The one-dimensional soft-Coulomb model of H₃⁺

Two electrons on a continuous line repel by w(r) = 1/√(r² + 0.25), in atomic units. Fixed nuclei of charges 1, 1 and 1 at x = −1.5, 0 and 1.5 attract each with v(x) = −1/√((x + 1.5)² + 0.25) − 1/√(x² + 0.25) − 1/√((x − 1.5)² + 0.25). E is the lowest singlet, and E′ the lowest triplet. Nuclear repulsion is not included.

Bounds, including those on v and orbital energies, are rounded outwards (lower ones down, upper ones up). Gaps come from the printed numbers.

Cutting the line at ±7 with Neumann conditions can only lower E, and v ≥ −0.442 outside. With one or two electrons out there, their repulsion dropped and the rest bounded as below, the energy is at least −2.706 − 0.442 = −3.148 or −2 × 0.442 = −0.884. So a lower bound for |x| < 7 holds on the whole line, up to −3.148.

At the nuclei, v(0) = −1/√2.5 − 2 − 1/√2.5 = −3.265 and v(1.5) = −1/√9.25 − 1/√2.5 − 2 = −2.961. Inside the cuts, orbitals 1 to 6 have energies of at least −2.706, −2.121, −1.483, −0.835, −0.616, −0.448. Dropping w gives E ≥ −2 × 2.706 = −5.412.

A preliminary trial state gives E ≤ −4.5. Bazley's inequality w ≥ P[P(w + c)⁻¹P]⁻¹P − c holds for any projection P and shift c > 0. If P keeps the orbital products with energy under the cutoff −4.5 + c, all others stay at or above −4.5, and a finite matrix gives the bound. For the orbitals (1,1) alone, ⟨w⟩ ≈ 1.083 would become 1/0.8406 − 0.3 ≈ 0.890 at c = 0.3. The cutoff −4.2 keeps (1,1), (1,2) and (2,2), where 1/(w + 0.3) ≈ [[0.841, 0, −0.215], [0, 0.823, 0], [−0.215, 0, 1.098]]. From unrounded entries and orbital energies, H becomes [[−4.457, 0, 0.246], [0, −3.911, 0], [0.246, 0, −3.582]], which gives −4.522. The best trial state's main configurations in the first eight orbitals have these uncertified weights.
orbitals | energy | in that matrix's lowest state | in the best trial state (hard-wall orbitals)
(1,1) | −2 × 2.706 = −5.412 | 0.9359 | 0.8547
(2,2) | −2 × 2.121 = −4.242 | 0.0641 | 0.0760
(1,3) | −2.706 − 1.483 = −4.189 | left out | 0.0660
(3,3) | −2 × 1.483 = −2.966 | left out | 0.0013
(2,4) | −2.121 − 0.835 = −2.956 | left out | 0.0009
(2,6) | −2.121 − 0.448 = −2.569 | left out | 0.0002
(1,5) | −2.706 − 0.616 = −3.322 | left out | 0.0002
all others | – | under 0.0005 | 0.0007

Rayleigh–Ritz with walls at ±7 gives upper bounds, and gaps are relative to w's effect, 0.909.
c | cutoff | Neumann states | lower | upper | gap | time
0.3 | −4.2 | 3 | −4.53 | −4.39 | 15% | 30 ms
1.5 | −3 | 9 | −4.507 | −4.494 | 1.4% | 40 ms
3 | −1.5 | 25 | −4.5044 | −4.5014 | 0.33% | 40 ms
10 | 5.5 | 146 | −4.50324 | −4.50302 | 0.024% | 60 ms
30 | 25.5 | 469 | −4.5031741 | −4.5031669 | 0.00079% | 0.25 s
So −4.5031741 ≤ E ≤ −4.5031669. Removing one electron leaves H₃²⁺ in [−2.70504, −2.70503], costing 1.7981269 to 1.7981441.

The same method encloses the other state.
state | bound without w (inside the cuts) | main orbitals and weight | lower | upper | minus E
lowest triplet | −4.827 | (1,2), 97% | −4.3052999 | −4.3052958 | [0.1978670, 0.1978783]

Moving the three nuclei gives:
spacings | nuclear repulsion | that plus E | E′ − E
0.5, 0.5 | 2w(0.5) + w(1) = 3.7229 | [−2.65415, −2.65411] | [1.13463, 1.13469]
1, 1 | 2w(1) + w(2) = 2.2739 | [−3.01552, −3.01550] | [0.50572, 0.50575]
1.5, 1.5 | 2w(1.5) + w(3) = 1.59370904 | [−2.9094651, −2.9094578] | [0.1978670, 0.1978783]
2, 2 | 2w(2) + w(4) = 1.2182 | [−2.75149, −2.75148] | [0.07502, 0.07504]
3, 3 | 2w(3) + w(6) = 0.8237 | [−2.52184, −2.52182] | [0.00971, 0.00973]
So along this path the total has a local minimum between (0.5, 0.5) and (1.5, 1.5).